A particle in a polyiamond of 23 triangles

·· ·· ▲A ·· ·· ·· ·· ·· ··
·· ▲B ▼C ▲D ▼E ▲F ▼G ▲H ··
▲I ▼J ▲K ▼L ▲M ▼N ▲O ▼P ▲Q
▼R ·· ▼S ▲T ▼U ▲V ▼W ·· ··

These equilateral triangles of side 1 are joined along their common edges. Bound the lowest eigenvalue λ₁ of the continuum −∇² with hard walls. Where is the particle?

Bounds are rounded outwards (lower ones down, upper ones up), and the tabulated levels μ are rounded down. Gaps come from the printed bounds.

The area is 23√3/4, so Faber–Krahn gives λ₁ ≥ 1.824. Along the three lattice directions, chord lengths ℓ are at most (5, 4, 3) in L and M; (4, 4, 3) in C and D; (5, 3, 3) in J, K, N and O. Each chord costs at least π²/ℓ², |∇ψ|² is 2/3 of the three squared derivatives' sum, and no triangle, listed or not, has a smaller Σ1/ℓ² than the first, so λ₁ ≥ (2π²/3)(1/25 + 1/16 + 1/9) ≥ 1.405.

Crouzeix–Raviart functions are linear on each triangle and match only at edge midpoints. Their lowest level μ obeys μu = 16u − 4s, where s sums u over the other edges of an edge's two triangles. By Collatz–Wielandt, the largest s/u for any positive u on the 27 inner edges bounds μ from below:

edge | u | s | s/u ≤
AC | 22 | 28 + 47 = 75 | 3.410
BC | 28 | 22 + 28 + 47 = 97 | 3.465
BJ | 28 | 28 + 23 + 45 = 96 | 3.429
CD | 47 | 22 + 28 + 45 + 68 = 163 | 3.469
DE | 45 | 47 + 68 + 41 = 156 | 3.467
DL | 68 | 47 + 45 + 66 + 79 = 237 | 3.486
EF | 41 | 45 + 34 + 61 = 140 | 3.415
FG | 34 | 41 + 61 + 16 = 118 | 3.471
FN | 61 | 41 + 34 + 76 + 60 = 211 | 3.460
GH | 16 | 34 + 21 = 55 | 3.438
HP | 21 | 16 + 38 + 17 = 71 | 3.381
IJ | 23 | 28 + 7 + 45 = 80 | 3.479
IR | 7 | 23 | 3.286
JK | 45 | 28 + 23 + 66 + 38 = 155 | 3.445
KL | 66 | 68 + 45 + 38 + 79 = 230 | 3.485
KS | 38 | 45 + 66 + 21 = 132 | 3.474
LM | 79 | 68 + 66 + 76 + 65 = 275 | 3.482
MN | 76 | 61 + 79 + 65 + 60 = 265 | 3.487
MU | 65 | 79 + 76 + 35 + 35 = 225 | 3.462
NO | 60 | 61 + 76 + 38 + 34 = 209 | 3.484
OP | 38 | 21 + 60 + 34 + 17 = 132 | 3.474
OW | 34 | 60 + 38 + 20 = 118 | 3.471
PQ | 17 | 21 + 38 = 59 | 3.471
ST | 21 | 38 + 35 = 73 | 3.477
TU | 35 | 65 + 21 + 35 = 121 | 3.458
UV | 35 | 65 + 35 + 20 = 120 | 3.429
VW | 20 | 34 + 35 = 69 | 3.450

So μ ≥ 16 − 4×265/76 = 39/19, from MN. Liu's bound 1/λ₁ ≤ 1/μ + (0.1893h)² allows for what such functions miss on triangles of side h. With h = 1 it gives λ₁ ≥ 1.911. From above, take a continuous piecewise linear ψ with these values on the lattice with h = 1/2, where dots lie on the wall:

             ·
           ·   ·
         ·   3   ·   ·   ·   ·   ·
       ·   6   9  11  10   8   5   ·
     ·   6  12  17  18  16  11   5   ·
   ·   3   9  16  20  20  15   8   3   ·
 ·   1   ·   9  15  17  15   9   ·   ·   ·
   ·   ·   ·   7   9   9   6   ·
     ·       ·   ·   ·   ·   ·

With Σψ² = 4224 and Σψψ′ = 10872 over neighbouring pairs, λ₁ ≤ 32(12672 − 10872)/(12672 + 10872) ≤ 2.447. On finer meshes, the same two methods give:

h | edges | μ | lower | upper | gap/upper | time
1/2 | 123 | 2.2415 | 2.197 | 2.438 | 9.9% | 8 ms
1/4 | 522 | 2.285 | 2.273 | 2.349 | 3.2% | 10 ms
1/8 | 2148 | 2.301 | 2.298 | 2.323 | 1.1% | 30 ms
1/16 | 8712 | 2.3065 | 2.3057 | 2.3140 | 0.36% | 0.3 s (also bounding λ₂ to λ₅)

Given λ₂ ≥ 4.62 from the last mesh, Lehmann–Goerisch with 1685 quartic functions narrows this to 2.309786 ≤ λ₁ ≤ 2.309815.

From the largest down, the probabilities in the best trial state, and in brackets those of the Crouzeix–Raviart eigenvector at h = 1 (both uncertified), are M 16.5% (15.7%), L 14.7% (14.8%), N 13.6% (12.5%), D 7.8% (8.5%), U 7.1% (6.3%), F 6.8% (6.1%), K 6.7% (7.5%), O 5.9% (5.9%), E 3.3% (3.4%), C 2.2% (3.2%), J 2.2% (3.1%), S 2.0% (1.8%) and the other eleven together 11.2% (11.2%).